# Completing a square for each off-diagonal term: one C–C σ bond and two unpaired electrons of triplet propionitrile

Triplet propionitrile (C₃H₅N, SMILES CCC#N, with its heavy atoms numbered from the left). Bond lengths in Å: C1–C2 1.52. We keep 4 electrons in 4 localized ROHF/cc-pVDZ orbitals of the triplet, and freeze the other 26. Filled in the mean field: 1 = σ(C1–C2). Half filled: 2 = sp(C3), 3 = p(N). Empty: 4 = σ*(C1–C2). Only the repulsion integrals that round to at least 20 millihartree in size are kept, and the mean field of the others is included in h.

H = Σ h_pq E_pq + ½ Σ (pq|rs) (E_pq E_rs − δ_qr E_ps), where E_pq = a†_p↑ a_q↑ + a†_p↓ a_q↓. It is defined by these rounded integrals, in units of 10 millihartree, with h_pq = h_qp and (pq|rs) = (qp|rs) = (rs|pq). Any others are zero.
h11 = −189, h22 = −136, h33 = −122, h44 = −94, h12 = 1, h14 = 6, h23 = 11, h34 = −1
(11|11) = 69, (11|22) = 26, (11|33) = 20, (11|44) = 63, (22|22) = 62, (22|33) = 33, (22|44) = 25, (33|33) = 67, (33|44) = 20, (44|44) = 62
(14|14) = 15
(11|12) = −2, (11|13) = 2, (22|14) = −3, (33|13) = −2, (33|14) = −3, (33|23) = −2, (44|13) = 2

Proved bounds are rounded outwards, the gaps between them come from the printed numbers, and a number after “at most” is rounded up. Means, estimates and other approximate numbers below are rounded one at a time, so a list of them can miss its exact total in the last digit, and one that shows as zero may just be small. The bounds and gains that are used to compare choices come from unrounded coefficients, so a proof with rounded ones can differ from them. Choices that are combined are tuned again together, so their gains do not simply add.

The aim is to bound the lowest energy E with two up and two down electrons from below, by using the Cauchy–Schwarz inequality to trade every term that moves electrons for terms that only count them.

## A trial state

H is small enough to diagonalize numerically, so we use the ground state and its energy to choose a short trial state, allowing up to nine configurations and 30 determinants in all. For an upper bound, mix these configurations, where |2↑↓0⟩ means a†_1↑ a†_1↓ a†_2↑ a†_3↓ acting on the vacuum, and so on:
φ1 = |2↑↓0⟩ − |2↓↑0⟩
φ2 = |2200⟩
φ3 = |2020⟩
φ4 = |0↑↓2⟩ − |0↓↑2⟩
φ5 = |0202⟩
φ6 = |0022⟩
The determinant |2↑↓0⟩ has the energy −2·189 − 136 − 122 + 69 + 2·26 + 2·20 + 33 = −442. By the Slater–Condon rules, the lower triangle of ⟨φi|H + 442|φj⟩ is
φ1: 0
φ2: 22, 27
φ3: 18, 0, 36
φ4: 30, 0, 0, 362
φ5: 0, 15, 0, 22, 206
φ6: 0, 0, 15, 18, 0, 219
Take ψ = 100 φ1 − 59 φ2 − 39 φ3 − 8 φ4 + 5 φ5 + 3 φ6. Then ⟨ψ|H + 442|ψ⟩ = −283952 and ⟨ψ|ψ⟩ = 25164, so E ≤ −442 − 283952/25164 ≤ −453.28.

## The terms to pay for

Write a1 = a_1↑ and b1 = a_1↓, x1 = a1†a1 and y1 = b1†b1 for their occupations, x1′ = 1 − x1, and so on. Let D be the part of H that is diagonal in these occupations. The ground state can be taken even or odd under reversing all spins. Then a term and its mirror image have the same mean, so we add their coefficients, and we average over each determinant and its mirror image. Measured from −442, D has the values
|2↑↓0⟩ 0, |2200⟩ 27, |2020⟩ 36, |↑2↓0⟩ 59, |↑↓20⟩ 72, |↑↓↓↑⟩ 73, |20↑↓⟩ 88, |↑↓↑↓⟩ 88, |↑↑↓↓⟩ 88, |2↑0↓⟩ 91, |↑20↓⟩ 114, |↑02↓⟩ 125, |02↑↓⟩ 152, |0↑2↓⟩ 166, |↑0↓2⟩ 176, |↑↓02⟩ 178, |0↑↓2⟩ 181, |0220⟩ 187, |0202⟩ 206, |0022⟩ 219, |2002⟩ 229

The amplitude of a single hop can depend on the other occupations. Wherever the hop can act, we can rewrite it by using x + x′ = 1 and the fixed numbers of electrons: the x add up to 2 and the y add up to 2. We choose the form whose pieces will be cheapest, which usually means factors that are rarely 1 in ψ:
a2†a1: 2 − 4 y1 becomes 2 y1′ − 2 y1
a3†a1: 4 y1 − 4 y3 + 4 x4 + 4 y4 becomes −4 y1′ + 4 x2′ + 4 y3′ + 4 y4
a3†a2: 22 − 4 y3 becomes 18 y2′ + 18 y2 + 4 y3′
a4†a1: 12 − 6 x2 − 6 y2 − 6 x3 − 6 y3 becomes −6 y1′ + 6 y4
a4†a3: −2 becomes −2 x1′ − 2 x1

The rest of H is then Σ t (X + X†), with these terms.

| term | X | t | 2t ⟨X⟩ in ψ |
| --- | --- | --- | --- |
| 1 | a1†b4†b1a4 | 15 | 0.00 |
| 2 | a4†b4†b1a1 | 15 | −2.40 |
| 3 | y1a2†a1 | −2 | 0.00 |
| 4 | y1′a2†a1 | 2 | 0.00 |
| 5 | y1′a3†a1 | −4 | 0.00 |
| 6 | x2′a3†a1 | 4 | 0.00 |
| 7 | y3′a3†a1 | 4 | 0.00 |
| 8 | y4a3†a1 | 4 | 0.00 |
| 9 | y2a3†a2 | 18 | −8.50 |
| 10 | y2′a3†a2 | 18 | −5.61 |
| 11 | y3′a3†a2 | 4 | −1.89 |
| 12 | y1′a4†a1 | −6 | 0.00 |
| 13 | y4a4†a1 | 6 | 0.00 |
| 14 | x1a4†a3 | −2 | 0.00 |
| 15 | x1′a4†a3 | −2 | 0.00 |

## Choosing how to factor each term

If X = ±A†B, and α and β are positive with αβ ≥ t², then
α A†A + β B†B + t (X + X†) = (αA ± tB)†(αA ± tB)/α + (β − t²/α) B†B ≥ 0.
So the term can be traded for −α A†A − β B†B, which is diagonal. In a state where these two have the means p and q, the best ratio is α/β = q/p, and the trade costs 2|t| √(pq). We want the factoring with the smallest pq, among those with at most two fermion operators in each factor. To estimate p and q, use ψ, adding 0.001 to the probability of every determinant, without normalizing again, so that none is free.

Term 1, a1†b4†b1a4:
(b4a1)†(b1a4): ⟨x1y4⟩ ≈ 0.009 and ⟨x4y1⟩ ≈ 0.009, which costs about 0.27
−(b1†a1)†(b4†a4): ⟨x1y1′⟩ ≈ 0.009 and ⟨x4y4′⟩ ≈ 0.009, which costs about 0.27
(a4†a1)†(b4†b1): ⟨x1x4′⟩ ≈ 1.0056 and ⟨y1y4′⟩ ≈ 1.0056, which costs about 30.17
(b1†b4)†(a1†a4): ⟨y1′y4⟩ ≈ 0.0184 and ⟨x1′x4⟩ ≈ 0.0184, which costs about 0.55
−(a4†b4)†(a1†b1): ⟨x4′y4⟩ ≈ 0.009 and ⟨x1′y1⟩ ≈ 0.009, which costs about 0.27
(a4†b1†)†(a1†b4†): ⟨x4′y1′⟩ ≈ 0.009 and ⟨x1′y4′⟩ ≈ 0.009, which costs about 0.27
Take (b4a1)†(b1a4).

Term 2, a4†b4†b1a1:
(b4a4)†(b1a1): ⟨x4y4⟩ ≈ 0.0154 and ⟨x1y1⟩ ≈ 1.0026, which costs about 3.73
−(b1†a4)†(b4†a1): ⟨x4y1′⟩ ≈ 0.0154 and ⟨x1y4′⟩ ≈ 1.0026, which costs about 3.73
(a1†a4)†(b4†b1): ⟨x1′x4⟩ ≈ 0.0184 and ⟨y1y4′⟩ ≈ 1.0056, which costs about 4.08
(b1†b4)†(a4†a1): ⟨y1′y4⟩ ≈ 0.0184 and ⟨x1x4′⟩ ≈ 1.0056, which costs about 4.08
−(a1†b4)†(a4†b1): ⟨x1′y4⟩ ≈ 0.0154 and ⟨x4′y1⟩ ≈ 1.0026, which costs about 3.73
(a1†b1†)†(a4†b4†): ⟨x1′y1′⟩ ≈ 0.0154 and ⟨x4′y4′⟩ ≈ 1.0026, which costs about 3.73
Take (b4a4)†(b1a1).

Term 7, y3′a3†a1:
(b3†a3)†(b3†a1): ⟨x3y3′⟩ ≈ 0.409 and ⟨x1y3′⟩ ≈ 0.545, which costs about 3.78
−(a1†b3†)†(a3†b3†): ⟨x1′y3′⟩ ≈ 0.0125 and ⟨x3′y3′⟩ ≈ 0.1483, which costs about 0.34
(y3′)†(a3†a1): ⟨y3′⟩ ≈ 0.557 and ⟨x1x3′⟩ ≈ 0.548, which costs about 4.42
(a1†a3)†(y3′): ⟨x1′x3⟩ ≈ 0.015 and ⟨y3′⟩ ≈ 0.557, which costs about 0.73
Take −(a1†b3†)†(a3†b3†).

Term 9, y2a3†a2:
(b2a3)†(b2a2): ⟨x3y2⟩ ≈ 0.4089 and ⟨x2y2⟩ ≈ 0.1483, which costs about 8.87
−(a2†b2)†(a3†b2): ⟨x2′y2⟩ ≈ 0.4089 and ⟨x3′y2⟩ ≈ 0.1483, which costs about 8.87
(y2)†(a3†a2): ⟨y2⟩ ≈ 0.5573 and ⟨x2x3′⟩ ≈ 0.5513, which costs about 19.95
(a2†a3)†(y2): ⟨x2′x3⟩ ≈ 0.473 and ⟨y2⟩ ≈ 0.557, which costs about 18.48
Take (b2a3)†(b2a2).

Term 10, y2′a3†a2:
(b2†a3)†(b2†a2): ⟨x3y2′⟩ ≈ 0.0698 and ⟨x2y2′⟩ ≈ 0.4089, which costs about 6.08
−(a2†b2†)†(a3†b2†): ⟨x2′y2′⟩ ≈ 0.0698 and ⟨x3′y2′⟩ ≈ 0.4089, which costs about 6.08
(y2′)†(a3†a2): ⟨y2′⟩ ≈ 0.479 and ⟨x2x3′⟩ ≈ 0.551, which costs about 18.49
(a2†a3)†(y2′): ⟨x2′x3⟩ ≈ 0.47274 and ⟨y2′⟩ ≈ 0.47874, which costs about 17.13
Take (b2†a3)†(b2†a2).

## Balancing the squares

Factor the other terms by the same rule. The bound will be the lowest value of what is left of D, so no determinant may be lowered too far. Each proof is tuned with a small margin for rounding and a slight preference for small α and β, which can lower its bound a little. With the ratios that suit ψ, |↑0↓2⟩ would be left at about −32.2. Shifting the ratios numerically, to make the lowest value as high as possible, gives these.

| term | t | X | α A†A | β B†B | slack in ψ |
| --- | --- | --- | --- | --- | --- |
| 1 | 15 | (b4a1)†(b1a4) | 15 x1y4 | 15 x4y1 | 0.00 |
| 2 | 15 | (b4a4)†(b1a1) | 105 x4y4 | 2.15 x1y1 | 0.41 |
| 3 | −2 | −(a1†b1)†(a2†b1) | 13 x1′y1 | 0.31 x2′y1 | 0.14 |
| 4 | 2 | (b1†a2)†(b1†a1) | 20 x2y1′ | 0.2 x1y1′ | 0.07 |
| 5 | −4 | (b1†a3)†(b1†a1) | 40 x3y1′ | 0.4 x1y1′ | 0.12 |
| 6 | 4 | (a1†a2†)†(a2†a3†) | 4 x1′x2′ | 4 x2′x3′ | 0.01 |
| 7 | 4 | −(a1†b3†)†(a3†b3†) | 15.1 x1′y3′ | 1.06 x3′y3′ | 0.20 |
| 8 | 4 | (b4a3)†(b4a1) | 4 x3y4 | 4 x1y4 | 0.01 |
| 9 | 18 | (b2a3)†(b2a2) | 10.95 x3y2 | 29.6 x2y2 | 0.01 |
| 10 | 18 | (b2†a3)†(b2†a2) | 45.7 x3y2′ | 7.09 x2y2′ | 0.00 |
| 11 | 4 | (b3†a3)†(b3†a2) | 2.4 x3y3′ | 6.67 x2y3′ | 0.00 |
| 12 | −6 | (b1†a4)†(b1†a1) | 6 x4y1′ | 6 x1y1′ | 0.04 |
| 13 | 6 | (b4a4)†(b4a1) | 4.26 x4y4 | 8.46 x1y4 | 0.03 |
| 14 | −2 | (a4a1)†(a3a1) | 13 x1x4 | 0.31 x1x3 | 0.14 |
| 15 | −2 | −(a1†a3†)†(a1†a4†) | 2 x1′x3′ | 2 x1′x4′ | 0.01 |

What is left of D is
|2↑↓0⟩ −12.68, |2200⟩ −12.48, |2020⟩ −12.47, |↑2↓0⟩ −8.96, |↑↓20⟩ 9.175, |↑↓↓↑⟩ 10.22, |20↑↓⟩ 29.605, |↑↓↑↓⟩ 23.595, |↑↑↓↓⟩ 27.045, |2↑0↓⟩ 51.025, |↑20↓⟩ 27.09, |↑02↓⟩ 23.96, |02↑↓⟩ 57.84, |0↑2↓⟩ 76.13, |↑0↓2⟩ −11.545, |↑↓02⟩ 9.72, |0↑↓2⟩ 12.97, |0220⟩ 84.45, |0202⟩ 16.31, |0022⟩ 10.04, |2002⟩ 56.76
Its lowest value gives E ≥ −442 − 12.68 = −454.68. That is at most 1.40 below the upper bound. The slacks in the table account for 1.19, and determinants that are left above the lowest for 0.21.

## Looking for better squares

No ratios can do much better with these squares, because they can't rule out a mixture of determinants with about these probabilities, each including its mirror image, in which the terms lower the energy by as much as the squares allow:
|2↑↓0⟩ 0.786, |2200⟩ 0.144, |2020⟩ 0.051, |↑2↓0⟩ 0.000097, |↑0↓2⟩ 0.020, |0022⟩ 0.000041
These are rounded, and any under 0.000001 are left out, so they may not add up to exactly 1.

A new square can help only if it rules that mixture out.
- Another factoring can help only if its pq is smaller for the mixture.
- Putting 1 = a†a + aa† between A† and B, for any spin orbital, gives factors with one more fermion operator, which lower fewer determinants.
- A square of two products lets its term lower the energy, whatever its sign in ψ. If the term doesn't really lower the energy, add a third product that cancels the other two on ψ. Its cross terms change other terms' coefficients.

For each term, we scan all the other factorings, and all the ways to insert 1 just once in its present factoring, to find which cost least for the mixture. We also scan the terms' factors for a third product that cancels well. The candidates are the most promising few of each kind, judged by their costs and by the terms' signs in ψ.

With the best unrounded ratios, the squares so far give about −454.60. Here are the candidates that the scan picks, with costs from the unrounded probabilities, and each with the rise from that when all the ratios are balanced again (computed, not proved).
1. Factor some of term 1 as −(b1†a1)†(b4†a4). Its cost for the mixture goes from 0.30 to 0.00. Rise: 0.21.
2. Insert x3 + x3′ in term 1, for −(b4a3a1)†(b1a4a3) + (a3†b4a1)†(a3†b1a4). Its cost for the mixture goes from 0.30 to 0.00. Rise: 0.19.
3. Factor some of term 2 as (a1†b1†)†(a4†b4†). Its cost for the mixture goes from 4.18 to 0.19. Rise: 0.87.
4. Insert x2 + x2′ in term 2, for −(b4a4a2)†(b1a2a1) + (a2†b4a4)†(a2†b1a1). Its cost for the mixture goes from 4.18 to 2.82. Rise: 0.35.
5. Insert x1 + x1′ in term 10, for (b2†a3a1)†(b2†a2a1) + (a1†b2†a3)†(a1†b2†a2). Its cost for the mixture goes from 5.55 to 5.07. Rise: 0.27.
We add them in turn, largest rise first, and keep up to four that each gain more than 0.03 plus 6% of the gap to the upper bound, both alone and on top of those already kept. If together they close less than 15% of that gap, we keep none.
Take candidate 3, for a bound of about −453.73.

We scan again, and try five candidates, but none adds enough to keep. The best would raise the bound by about 0.05 (computed, not proved).

## The improved proof

| term | t | X | α A†A | β B†B | slack in ψ |
| --- | --- | --- | --- | --- | --- |
| 1 | 15 | (b4a1)†(b1a4) | 15 x1y4 | 15 x4y1 | 0.00 |
| 2 | 5.6 | (b4a4)†(b1a1) | 59 x4y4 | 0.54 x1y1 | 0.02 |
| 2 | 9.4 | (a1†b1†)†(a4†b4†) | 100 x1′y1′ | 0.89 x4′y4′ | 0.02 |
| 3 | −2 | −(a1†b1)†(a2†b1) | 25 x1′y1 | 0.16 x2′y1 | 0.07 |
| 4 | 2 | (b1†a2)†(b1†a1) | 1.06 x2y1′ | 3.8 x1y1′ | 0.00 |
| 5 | −4 | (b1†a3)†(b1†a1) | 12.2 x3y1′ | 1.32 x1y1′ | 0.04 |
| 6 | 4 | (a1†a2†)†(a2†a3†) | 7.3 x1′x2′ | 2.2 x2′x3′ | 0.02 |
| 7 | 4 | −(a1†b3†)†(a3†b3†) | 14.2 x1′y3′ | 1.13 x3′y3′ | 0.21 |
| 8 | 4 | (b4a3)†(b4a1) | 1.23 x3y4 | 13.1 x1y4 | 0.00 |
| 9 | 18 | (b2a3)†(b2a2) | 10.99 x3y2 | 29.5 x2y2 | 0.01 |
| 10 | 18 | (b2†a3)†(b2†a2) | 45.9 x3y2′ | 7.06 x2y2′ | 0.00 |
| 11 | 4 | (b3†a3)†(b3†a2) | 2.43 x3y3′ | 6.59 x2y3′ | 0.00 |
| 12 | −6 | (b1†a4)†(b1†a1) | 3.28 x4y1′ | 11 x1y1′ | 0.02 |
| 13 | 6 | (b4a4)†(b4a1) | 0.71 x4y4 | 51 x1y4 | 0.00 |
| 14 | −2 | (a4a1)†(a3a1) | 41 x1x4 | 0.1 x1x3 | 0.05 |
| 15 | −2 | −(a1†a3†)†(a1†a4†) | 1.16 x1′x3′ | 3.47 x1′x4′ | 0.00 |

What is left of D is
|2↑↓0⟩ −11.8, |2200⟩ −11.65, |2020⟩ −11.59, |↑2↓0⟩ −11.32, |↑↓20⟩ 10.69, |↑↓↓↑⟩ −11.24, |20↑↓⟩ −6.18, |↑↓↑↓⟩ 2.805, |↑↑↓↓⟩ −1.21, |2↑0↓⟩ 13.775, |↑20↓⟩ 0.96, |↑02↓⟩ 0.995, |02↑↓⟩ −6.335, |0↑2↓⟩ 13.655, |↑0↓2⟩ −10.17, |↑↓02⟩ 11.805, |0↑↓2⟩ −10.805, |0220⟩ 28.89, |0202⟩ −10.63, |0022⟩ −10.62, |2002⟩ 30.16
Its lowest value gives E ≥ −442 − 11.8 = −453.8. That is at most 0.52 below the upper bound. The slacks in the table account for 0.46, and determinants that are left above the lowest for 0.04. Rounding accounts for the remaining 0.02.

## Result

So −453.80 ≤ E ≤ −453.28 is proved for this Hamiltonian. The window is 0.52 wide (about 5.2 millihartree), against the 11.28 by which the upper bound lies below the lowest determinant. Diagonalizing in floating point gives E ≈ −453.30, which isn't part of the proof.

# The same method for one C–C σ bond and two unpaired electrons of triplet propionitrile with its C1–C2 bond stretched to 2.15 Å

Triplet propionitrile (C₃H₅N, SMILES CCC#N, with its heavy atoms numbered from the left), with its C1–C2 bond stretched from 1.52 to 2.15 Å. We keep 4 electrons in 4 localized ROHF/cc-pVDZ orbitals of the triplet, and freeze the other 26. Filled in the mean field: 1 = σ(C1–C2). Half filled: 2 = sp(C3), 3 = p(N). Empty: 4 = σ*(C1–C2). Only the repulsion integrals that round to at least 30 millihartree in size are kept, and the mean field of the others is included in h.

H = Σ h_pq E_pq + ½ Σ (pq|rs) (E_pq E_rs − δ_qr E_ps), where E_pq = a†_p↑ a_q↑ + a†_p↓ a_q↓. It is defined by these rounded integrals, in units of 10 millihartree, with h_pq = h_qp and (pq|rs) = (qp|rs) = (rs|pq). Any others are zero.
h11 = −138, h22 = −132, h33 = −119, h44 = −103, h12 = −1, h13 = 3, h14 = 8, h23 = 10, h34 = −1
(11|11) = 49, (11|22) = 24, (11|33) = 19, (11|44) = 49, (22|22) = 62, (22|33) = 33, (22|44) = 24, (33|33) = 66, (33|44) = 19, (44|44) = 52
(14|14) = 15
(22|14) = −4, (33|13) = −3, (33|14) = −3

The aim is to bound the lowest energy E with two up and two down electrons from below, by using the Cauchy–Schwarz inequality to trade every term that moves electrons for terms that only count them.

## A trial state

H is small enough to diagonalize numerically, so we use the ground state and its energy to choose a short trial state, allowing up to nine configurations and 30 determinants in all. For an upper bound, mix these configurations, where |2↑↓0⟩ means a†_1↑ a†_1↓ a†_2↑ a†_3↓ acting on the vacuum, and so on:
φ1 = |2↑↓0⟩ − |2↓↑0⟩
φ2 = |2200⟩
φ3 = |2020⟩
φ4 = |0↑↓2⟩ − |0↓↑2⟩
φ5 = |0202⟩
φ6 = |0022⟩
φ7 = |↑↑↓↓⟩ − |↑↓↑↓⟩ − |↓↑↓↑⟩ + |↓↓↑↑⟩
The determinant |2↑↓0⟩ has the energy −2·138 − 132 − 119 + 49 + 2·24 + 2·19 + 33 = −359. By the Slater–Condon rules, the lower triangle of ⟨φi|H + 359|φj⟩ is
φ1: 0
φ2: 20, 26
φ3: 20, 0, 36
φ4: 30, 0, 0, 146
φ5: 0, 15, 0, 20, 99
φ6: 0, 0, 15, 20, 0, 109
φ7: 4, 0, 0, 4, 0, 0, 200
Take ψ = 100 φ1 − 56 φ2 − 44 φ3 − 20 φ4 + 11 φ5 + 9 φ6 − φ7. Then ⟨ψ|H + 359|ψ⟩ = −336360 and ⟨ψ|ψ⟩ = 26078, so E ≤ −359 − 336360/26078 ≤ −371.89.

## The terms to pay for

The ground state can be taken even or odd under reversing all spins. Then a term and its mirror image have the same mean, so we add their coefficients, and we average over each determinant and its mirror image. Measured from −359, D has the values
|2↑↓0⟩ 0, |↑↓↓↑⟩ 20, |2200⟩ 26, |↑2↓0⟩ 33, |↑↓↑↓⟩ 35, |↑↑↓↓⟩ 35, |2020⟩ 36, |↑↓20⟩ 45, |20↑↓⟩ 50, |2↑0↓⟩ 52, |↑20↓⟩ 61, |02↑↓⟩ 68, |↑02↓⟩ 71, |0↑↓2⟩ 73, |0↑2↓⟩ 80, |↑0↓2⟩ 88, |↑↓02⟩ 90, |0202⟩ 99, |0022⟩ 109, |0220⟩ 117, |2002⟩ 144

The amplitude of a single hop can depend on the other occupations. Wherever the hop can act, we can rewrite it by using x + x′ = 1 and the fixed numbers of electrons: the x add up to 2 and the y add up to 2. We choose the form whose pieces will be cheapest, which usually means factors that are rarely 1 in ψ:
a2†a1: −2 becomes −2 x3′ − 2 x3
a3†a1: 6 − 6 y3 becomes 6 y3′
a3†a2: 20 becomes 20 y2′ + 20 y2
a4†a1: 16 − 8 x2 − 8 y2 − 6 x3 − 6 y3 becomes −6 y1′ + 2 x2′ + 2 y2′ + 6 y4
a4†a3: −2 becomes −2 x1′ − 2 x1

The rest of H is then Σ t (X + X†), with these terms.

| term | X | t | 2t ⟨X⟩ in ψ |
| --- | --- | --- | --- |
| 1 | a1†b4†b1a4 | 15 | 0.00 |
| 2 | a4†b4†b1a1 | 15 | −5.77 |
| 3 | x3a2†a1 | −2 | 0.00 |
| 4 | x3′a2†a1 | −2 | 0.00 |
| 5 | y3′a3†a1 | 6 | 0.00 |
| 6 | y2a3†a2 | 20 | −8.93 |
| 7 | y2′a3†a2 | 20 | −7.03 |
| 8 | y1′a4†a1 | −6 | −0.02 |
| 9 | x2′a4†a1 | 2 | −0.01 |
| 10 | y2′a4†a1 | 2 | −0.01 |
| 11 | y4a4†a1 | 6 | 0.02 |
| 12 | x1a4†a3 | −2 | 0.00 |
| 13 | x1′a4†a3 | −2 | 0.00 |

## Choosing how to factor each term

Term 1, a1†b4†b1a4:
(b4a1)†(b1a4): ⟨x1y4⟩ ≈ 0.009 and ⟨x4y1⟩ ≈ 0.009, which costs about 0.27
−(b1†a1)†(b4†a4): ⟨x1y1′⟩ ≈ 0.009 and ⟨x4y4′⟩ ≈ 0.009, which costs about 0.27
(a4†a1)†(b4†b1): ⟨x1x4′⟩ ≈ 0.9735 and ⟨y1y4′⟩ ≈ 0.9735, which costs about 29.21
(b1†b4)†(a1†a4): ⟨y1′y4⟩ ≈ 0.0504999 and ⟨x1′x4⟩ ≈ 0.0504999, which costs about 1.51
−(a4†b4)†(a1†b1): ⟨x4′y4⟩ ≈ 0.009 and ⟨x1′y1⟩ ≈ 0.009, which costs about 0.27
(a4†b1†)†(a1†b4†): ⟨x4′y1′⟩ ≈ 0.009 and ⟨x1′y4′⟩ ≈ 0.009, which costs about 0.27
Take (b4a1)†(b1a4).

Term 2, a4†b4†b1a1:
(b4a4)†(b1a1): ⟨x4y4⟩ ≈ 0.04742 and ⟨x1y1⟩ ≈ 0.97042, which costs about 6.44
−(b1†a4)†(b4†a1): ⟨x4y1′⟩ ≈ 0.04742 and ⟨x1y4′⟩ ≈ 0.97042, which costs about 6.44
(a1†a4)†(b4†b1): ⟨x1′x4⟩ ≈ 0.0505 and ⟨y1y4′⟩ ≈ 0.9735, which costs about 6.65
(b1†b4)†(a4†a1): ⟨y1′y4⟩ ≈ 0.0505 and ⟨x1x4′⟩ ≈ 0.9735, which costs about 6.65
−(a1†b4)†(a4†b1): ⟨x1′y4⟩ ≈ 0.04742 and ⟨x4′y1⟩ ≈ 0.97042, which costs about 6.44
(a1†b1†)†(a4†b4†): ⟨x1′y1′⟩ ≈ 0.04742 and ⟨x4′y4′⟩ ≈ 0.97042, which costs about 6.44
Take (b4a4)†(b1a1).

Term 6, y2a3†a2:
(b2a3)†(b2a2): ⟨x3y2⟩ ≈ 0.408 and ⟨x2y2⟩ ≈ 0.134, which costs about 9.35
−(a2†b2)†(a3†b2): ⟨x2′y2⟩ ≈ 0.408 and ⟨x3′y2⟩ ≈ 0.134, which costs about 9.35
(y2)†(a3†a2): ⟨y2⟩ ≈ 0.5418 and ⟨x2x3′⟩ ≈ 0.5358, which costs about 21.55
(a2†a3)†(y2): ⟨x2′x3⟩ ≈ 0.488 and ⟨y2⟩ ≈ 0.542, which costs about 20.57
Take (b2a3)†(b2a2).

Term 7, y2′a3†a2:
(b2†a3)†(b2†a2): ⟨x3y2′⟩ ≈ 0.08634 and ⟨x2y2′⟩ ≈ 0.40788, which costs about 7.51
−(a2†b2†)†(a3†b2†): ⟨x2′y2′⟩ ≈ 0.08634 and ⟨x3′y2′⟩ ≈ 0.40788, which costs about 7.51
(y2′)†(a3†a2): ⟨y2′⟩ ≈ 0.494 and ⟨x2x3′⟩ ≈ 0.536, which costs about 20.58
(a2†a3)†(y2′): ⟨x2′x3⟩ ≈ 0.4882 and ⟨y2′⟩ ≈ 0.4942, which costs about 19.65
Take (b2†a3)†(b2†a2).

Term 8, y1′a4†a1:
(b1†a4)†(b1†a1): ⟨x4y1′⟩ ≈ 0.047 and ⟨x1y1′⟩ ≈ 0.009, which costs about 0.25
−(a1†b1†)†(a4†b1†): ⟨x1′y1′⟩ ≈ 0.047 and ⟨x4′y1′⟩ ≈ 0.009, which costs about 0.25
(y1′)†(a4†a1): ⟨y1′⟩ ≈ 0.0565 and ⟨x1x4′⟩ ≈ 0.9735, which costs about 2.81
(a1†a4)†(y1′): ⟨x1′x4⟩ ≈ 0.0505 and ⟨y1′⟩ ≈ 0.0565, which costs about 0.64
Take (b1†a4)†(b1†a1).

## Balancing the squares

Factor the other terms by the same rule. With the ratios that suit ψ, |↑0↓2⟩ would be left at about −64.4. Shifting the ratios numerically, to make the lowest value as high as possible, gives these.

| term | t | X | α A†A | β B†B | slack in ψ |
| --- | --- | --- | --- | --- | --- |
| 1 | 15 | (b4a1)†(b1a4) | 15 x1y4 | 15 x4y1 | 0.00 |
| 2 | 15 | (b4a4)†(b1a1) | 44.5 x4y4 | 5.06 x1y1 | 0.81 |
| 3 | −2 | (a3a2)†(a3a1) | 4.51 x2x3 | 0.89 x1x3 | 0.41 |
| 4 | −2 | −(a1†a3†)†(a2†a3†) | 9.5 x1′x3′ | 0.43 x2′x3′ | 0.19 |
| 5 | 6 | −(a1†b3†)†(a3†b3†) | 6.23 x1′y3′ | 5.78 x3′y3′ | 0.85 |
| 6 | 20 | (b2a3)†(b2a2) | 12.05 x3y2 | 33.2 x2y2 | 0.03 |
| 7 | 20 | (b2†a3)†(b2†a2) | 38.5 x3y2′ | 10.39 x2y2′ | 0.10 |
| 8 | −6 | (b1†a4)†(b1†a1) | 5.89 x4y1′ | 6.12 x1y1′ | 0.21 |
| 9 | 2 | (a1†a2†)†(a2†a4†) | 5.6 x1′x2′ | 0.72 x2′x4′ | 0.42 |
| 10 | 2 | (b2†a4)†(b2†a1) | 4.22 x4y2′ | 0.95 x1y2′ | 0.50 |
| 11 | 6 | (b4a4)†(b4a1) | 4.14 x4y4 | 8.7 x1y4 | 0.18 |
| 12 | −2 | (a4a1)†(a3a1) | 3.52 x1x4 | 1.14 x1x3 | 0.52 |
| 13 | −2 | −(a1†a3†)†(a1†a4†) | 7.4 x1′x3′ | 0.55 x1′x4′ | 0.15 |

What is left of D is
|2↑↓0⟩ −18.13, |↑↓↓↑⟩ −18.07, |2200⟩ −18.04, |↑2↓0⟩ −14.93, |↑↓↑↓⟩ −10.565, |↑↑↓↓⟩ −5.02, |2020⟩ −11.26, |↑↓20⟩ 7.565, |20↑↓⟩ −0.07, |2↑0↓⟩ 14.165, |↑20↓⟩ −11.955, |02↑↓⟩ 11.735, |↑02↓⟩ 3.33, |0↑↓2⟩ −9.225, |0↑2↓⟩ 41.255, |↑0↓2⟩ −17.83, |↑↓02⟩ −10.62, |0202⟩ −17.64, |0022⟩ 6.15, |0220⟩ 66.69, |2002⟩ 36.7
Its lowest value gives E ≥ −359 − 18.13 = −377.13. That is at most 5.24 below the upper bound. The slacks in the table account for 4.37, and determinants that are left above the lowest for 0.87.

## Looking for better squares

No ratios can do much better with these squares, because they can't rule out a mixture of determinants with about these probabilities, each including its mirror image, in which the terms lower the energy by as much as the squares allow:
|2↑↓0⟩ 0.665, |↑↓↓↑⟩ 0.131, |2200⟩ 0.116, |↑0↓2⟩ 0.083, |0202⟩ 0.0046
These are rounded, and any under 0.000001 are left out, so they may not add up to exactly 1.

With the best unrounded ratios, the squares so far give about −377.07. Here are the candidates that the scan picks, with costs from the unrounded probabilities, and each with the rise from that when all the ratios are balanced again (computed, not proved).
1. Square b4a1 + b1a4 − 0.08 b4a4 for term 1. That term's full cost for the mixture is 1.25, and it contributes 0.00 in ψ. Rise: 0.00.
2. Factor some of term 2 as (a1†b1†)†(a4†b4†). Its cost for the mixture goes from 7.87 to 1.81. Rise: 0.94.
3. Insert x1 + x1′ in term 2, for −(a1†b4a4)†(x1b1). Its cost for the mixture goes from 7.87 to 5.71. Rise: 0.94.
4. Insert x1 + x1′ in term 7, for (b2†a3a1)†(b2†a2a1) + (a1†b2†a3)†(a1†b2†a2). Its cost for the mixture goes from 8.26 to 3.35. Rise: 1.62.
5. Factor some of term 8 as −(a1†b1†)†(a4†b1†). Its cost for the mixture goes from 1.31 to 0.00. Rise: 1.08.
6. Insert x4 + x4′ in term 8, for −(x4b1†)†(a4†b1†a1). Its cost for the mixture goes from 1.31 to 0.00. Rise: 0.80.
Take candidates 3, 4 and 5, for a bound of about −374.65.

What can't be ruled out now is a mixture of determinants with about these probabilities, each including its mirror image, in which the terms lower the energy by as much as the squares allow:
|2↑↓0⟩ 0.685, |↑↓↓↑⟩ 0.030, |2200⟩ 0.086, |↑2↓0⟩ 0.073, |2020⟩ 0.063, |20↑↓⟩ 0.0061, |0↑↓2⟩ 0.057
These are rounded, and any under 0.000001 are left out, so they may not add up to exactly 1.

With the best unrounded ratios, the squares so far give about −374.65. Here are the candidates that the scan picks, with costs from the unrounded probabilities, and each with the rise from that when all the ratios are balanced again (computed, not proved).
1. Square b4a1 + b1a4 − 0.08 b4a4 for term 1. That term's full cost for the mixture is 0.09, and it contributes 0.00 in ψ. Rise: 0.00.
2. Factor some of term 6 as −(a2†b2)†(a3†b2). Its cost for the mixture goes from 10.19 to 9.22. Rise: 0.03.
3. Insert x3 + x3′ in term 6, for −(x3b2)†(a3†b2a2). Its cost for the mixture goes from 10.19 to 8.95. Rise: 0.25.
4. Factor some of term 7 as −(a2†b2†)†(a3†b2†). Its cost for the mixture goes from 7.03 to 6.43. Rise: 0.05.
5. Insert y4 + y4′ in term 8, for −(a1†b1†b4)†(a4†b1†b4) − (a1†b1†b4†)†(a4†b1†b4†). Its cost for the mixture goes from 0.55 to 0.00. Rise: 0.25.
6. Insert y1 + y1′ in term 9, for (a1†a2†b1)†(a2†a4†b1) + (a1†a2†b1†)†(a2†a4†b1†). Its cost for the mixture goes from 0.43 to 0.00. Rise: 0.28.
Take candidates 3 and 6, for a bound of about −374.16.

We allow only two rounds, so we stop here.

## The improved proof

| term | t | X | α A†A | β B†B | slack in ψ |
| --- | --- | --- | --- | --- | --- |
| 1 | 15 | (b4a1)†(b1a4) | 15 x1y4 | 15 x4y1 | 0.00 |
| 2 | 15 | −(a1†b4a4)†(x1b1) | 59 x1′x4y4 | 3.82 x1y1 | 0.17 |
| 3 | −2 | (a3a2)†(a3a1) | 7.5 x2x3 | 0.54 x1x3 | 0.25 |
| 4 | −2 | −(a1†a3†)†(a2†a3†) | 1.81 x1′x3′ | 2.22 x2′x3′ | 0.04 |
| 5 | 6 | −(a1†b3†)†(a3†b3†) | 8.46 x1′y3′ | 4.26 x3′y3′ | 0.70 |
| 6 | 20 | −(x3b2)†(a3†b2a2) | 12.13 x3y2 | 33 x2x3′y2 | 0.03 |
| 7 | 20 | (b2†a3a1)†(b2†a2a1) | 45.4 x1x3y2′ | 8.82 x1x2y2′ | 0.00 |
| 7 | 20 | (a1†b2†a3)†(a1†b2†a2) | 28 x1′x3y2′ | 14.29 x1′x2y2′ | 0.03 |
| 8 | −6 | −(a1†b1†)†(a4†b1†) | 2.75 x1′y1′ | 13.1 x4′y1′ | 0.09 |
| 9 | 2 | (a1†a2†b1)†(a2†a4†b1) | 14 x1′x2′y1 | 0.29 x2′x4′y1 | 0.12 |
| 9 | 2 | (a1†a2†b1†)†(a2†a4†b1†) | 0.79 x1′x2′y1′ | 5.1 x2′x4′y1′ | 0.02 |
| 10 | 2 | (b2†a4)†(b2†a1) | 7.6 x4y2′ | 0.53 x1y2′ | 0.37 |
| 11 | 6 | (b4a4)†(b4a1) | 2.75 x4y4 | 13.1 x1y4 | 0.13 |
| 12 | −2 | (a4a1)†(a3a1) | 7.5 x1x4 | 0.54 x1x3 | 0.25 |
| 13 | −2 | −(a1†a3†)†(a1†a4†) | 1.81 x1′x3′ | 2.22 x1′x4′ | 0.04 |

What is left of D is
|2↑↓0⟩ −15.245, |↑↓↓↑⟩ −15.095, |2200⟩ −15.08, |↑2↓0⟩ −5.205, |↑↓↑↓⟩ −15.01, |↑↑↓↓⟩ −15.07, |2020⟩ −15.12, |↑↓20⟩ 3.29, |20↑↓⟩ −7.945, |2↑0↓⟩ 12.835, |↑20↓⟩ −10.4, |02↑↓⟩ 25.235, |↑02↓⟩ −7.955, |0↑↓2⟩ −14.945, |0↑2↓⟩ 38.235, |↑0↓2⟩ −3.755, |↑↓02⟩ 10.095, |0202⟩ −14.84, |0022⟩ 8.11, |0220⟩ 79.3, |2002⟩ 72.22
Its lowest value gives E ≥ −359 − 15.245 = −374.245. That is at most 2.36 below the upper bound. The slacks in the table account for 2.24, and determinants that are left above the lowest for 0.11. Rounding accounts for the remaining 0.01.

## Result

So, rounding outwards, −374.25 ≤ E ≤ −371.89 is proved for this Hamiltonian. The window is 2.36 wide (about 24 millihartree), against the 12.89 by which the upper bound lies below the lowest determinant. Diagonalizing in floating point gives E ≈ −371.94, which isn't part of the proof.